Finite-size gap criteria for a qutrit chain with a matrix-product ground state

On an infinite chain with the states |0⟩, |1⟩, |2⟩, Ω has amplitudes ⋯A(s₁)A(s₂)⋯, where
A(0) = [[0,0], [0,2]]
A(1) = [[0,1], [1,0]]
A(2) = [[2,0], [0,0]]
In H = Σhᵢ, each h projects 2 adjacent sites on the kernel of their density matrix in Ω. Bound the bulk gap Δ.

All bounds are rounded outwards (lower ones down, upper ones up). The percentage width comes from the printed bounds, as does the percentage after “at least”, which is rounded down.

The entries of A(s₁)A(s₂) give the 2-site states that occur in Ω:
(1,1): |11⟩ + 4|22⟩
(1,2): 2|10⟩ + 2|21⟩
(2,1): 2|01⟩ + 2|12⟩
(2,2): 4|00⟩ + |11⟩
They span 4 of 9 dimensions. Products of length 2 span all 2×2 matrices and 3 sites have exactly 4 zero-energy states. So on any longer stretch those differ only by their end indices, and Ω is the infinite chain's only one. The range of h is the orthogonal complement, spanned by these orthogonal vectors (squared norms in brackets):
φ₁ = |02⟩ (1)
φ₂ = |20⟩ (1)
φ₃ = |00⟩ − 4|11⟩ + |22⟩ (18)
φ₄ = |01⟩ − |12⟩ (2)
φ₅ = |10⟩ − |21⟩ (2)

H² is H plus anticommutators, and only those of overlapping terms can be negative. Projectors obey {h₁,h₂} ≥ −c(h₁ + h₂), where c² is the largest eigenvalue x < 1 of h₁h₂. Its distinct blocks with such an x above 0, with the inner products of the unnormalized vectors:
φ₁|2⟩, φ₃|0⟩, φ₄|1⟩ against |2⟩φ₂, |0⟩φ₃, |1⟩φ₅: [[0,1,0], [1,1,−4], [0,−4,1]]; (324x − 1)(4x − 1)(x − 1) = 0; x = 1/4
φ₃|1⟩, φ₄|2⟩, φ₅|0⟩ against |1⟩φ₃, |0⟩φ₄, |2⟩φ₅: [[16,1,−1], [−1,−1,0], [1,0,−1]]; (324x − 49)(4x − 1)(x − 1) = 0; x = 1/4
φ₁|1⟩, φ₄|0⟩ against |1⟩φ₂, |0⟩φ₅: [[0,−1], [−1,1]]; (4x − 1)(x − 1) = 0; x = 1/4
So c ≤ 1/2: H² ≥ (1 − 2c)H just fails.

Finite-size criteria. Let εₘ be the least nonzero level of m consecutive terms. Here ε₆ ≥ 0.1980, so for weights wⱼ the translates of (Σwⱼhⱼ)² sum to at least ε₆(Σwⱼ)²H/6, by Cauchy–Schwarz. That sum counts the products of terms n apart with weight qₙ = Σwⱼwⱼ₊ₙ. Compared with q₁H², it lacks only products of commuting terms, which are ≥ 0, and h² = h bounds its excess.
Knabe's flat weights: w = (1, 1, 1, 1, 1, 1), q = (6, 5, 4, 3, 2, 1), so 5H² + H ≥ (6²/6)·0.1980H, and Δ ≥ 0.0376.
Gosset and Mozgunov's j(m + 1 − j): w = (3, 5, 6, 6, 5, 3), q = (140, 126, 96, 61, 30, 9), so 126H² + 14H ≥ (28²/6)·0.1980H, and Δ ≥ 0.0942.

The transfer map E(X) = ΣA(s)XA(s)ᵀ is [[4,1], [1,4]] on X₁₁,X₂₂ and [[0,1], [1,0]] on X₁₂,X₂₁. From (x + 1)(x − 1)(x − 3)(x − 5) = 0 its top eigenvalue is λ = 5, with left eigenvector L = diag(1, 1) and right R = diag(1, 1). The next in modulus is 3, so the correlation length is 1.96.

Upper bound. Superpose, with phases zˣ = e^(ikx), the states in which site x has B in place of A, where B(0) = e₂₂, B(1) = 0, B(2) = −e₁₁ in matrix units eᵢⱼ. A term of H feels only the copies with B under it, and each φ with N ≠ 0 contributes:
φ | N = ⟨φ|BA + zAB⟩ | tr(N†LNR)/‖φ‖²
φ₃ | (−2−2z)e₁₁ + (2+2z)e₂₂ | 8/9 + (8/9) cos k
φ₄ | (1+z)e₂₁ | 1 + cos k
φ₅ | (1+z)e₁₂ | 1 + cos k
The sum 26/9 + (26/9) cos k, over λ²tr(LR) = 50, is the energy per site: 26/225 at k = 0. Copies 0,1,2,3 sites apart overlap by 1/5, 4/25, 12/125, 36/625, and the Fourier sum of all overlaps is the squared norm per site, 1. So Δ ≤ 26/225. The single mode Σₓe^(ikx)(Oₓ − ⟨O⟩)Ω with O = |0⟩⟨0| and k = 0 gives 17/117. Optimizing B on 1, 2, 3, 4, 5 sites (8, 24, 72, 216, 648 parameters, 3 s) gives Δ ≤ 26/225, 0.11434, 0.11431, 0.11431, 0.11431 at k = 0.

The lower bounds from each length follow. A semidefinite program also finds a γ for which H² − γH splits into positive m-term pieces and positive distant products, so Δ ≥ γ.
m | largest matrix | εₘ ≥ | Knabe | Gosset–Mozgunov | unknowns in the program | γ | seconds
2 | 7 | 1/2 | none | none | 5 | none | 0.02
3 | 19 | 0.3527 | 0.0290 | 0.0731 | 59 | 0.1064 | 0.08
4 | 51 | 0.2733 | 0.0310 | 0.0872 | 525 | 0.11363 | 0.3
5 | 141 | 0.2269 | 0.0336 | 0.0919 | 4407 | 0.11395 | 20
6 | 393 | 0.1980 | 0.0376 | 0.0942 | – | not run | 0.4

So 0.11395 ≤ Δ ≤ 0.11431, a width of 0.31% of the upper bound. The level ε₆ exceeds Δ by at least 73%.

Multiplying A(2) by t and rebuilding h gives these brackets, from γ on 4 terms and B on 4 sites:
t | correlation length | Δ
1/3 | 0.690 | 0.0904 to 0.0908
1/2 | 0.685 | 0.189 to 0.190
1 | 1.96 | 0.113 to 0.115
2 | 0.708 | 0.160 to 0.211
3 | 0.453 | 0.102 to 0.103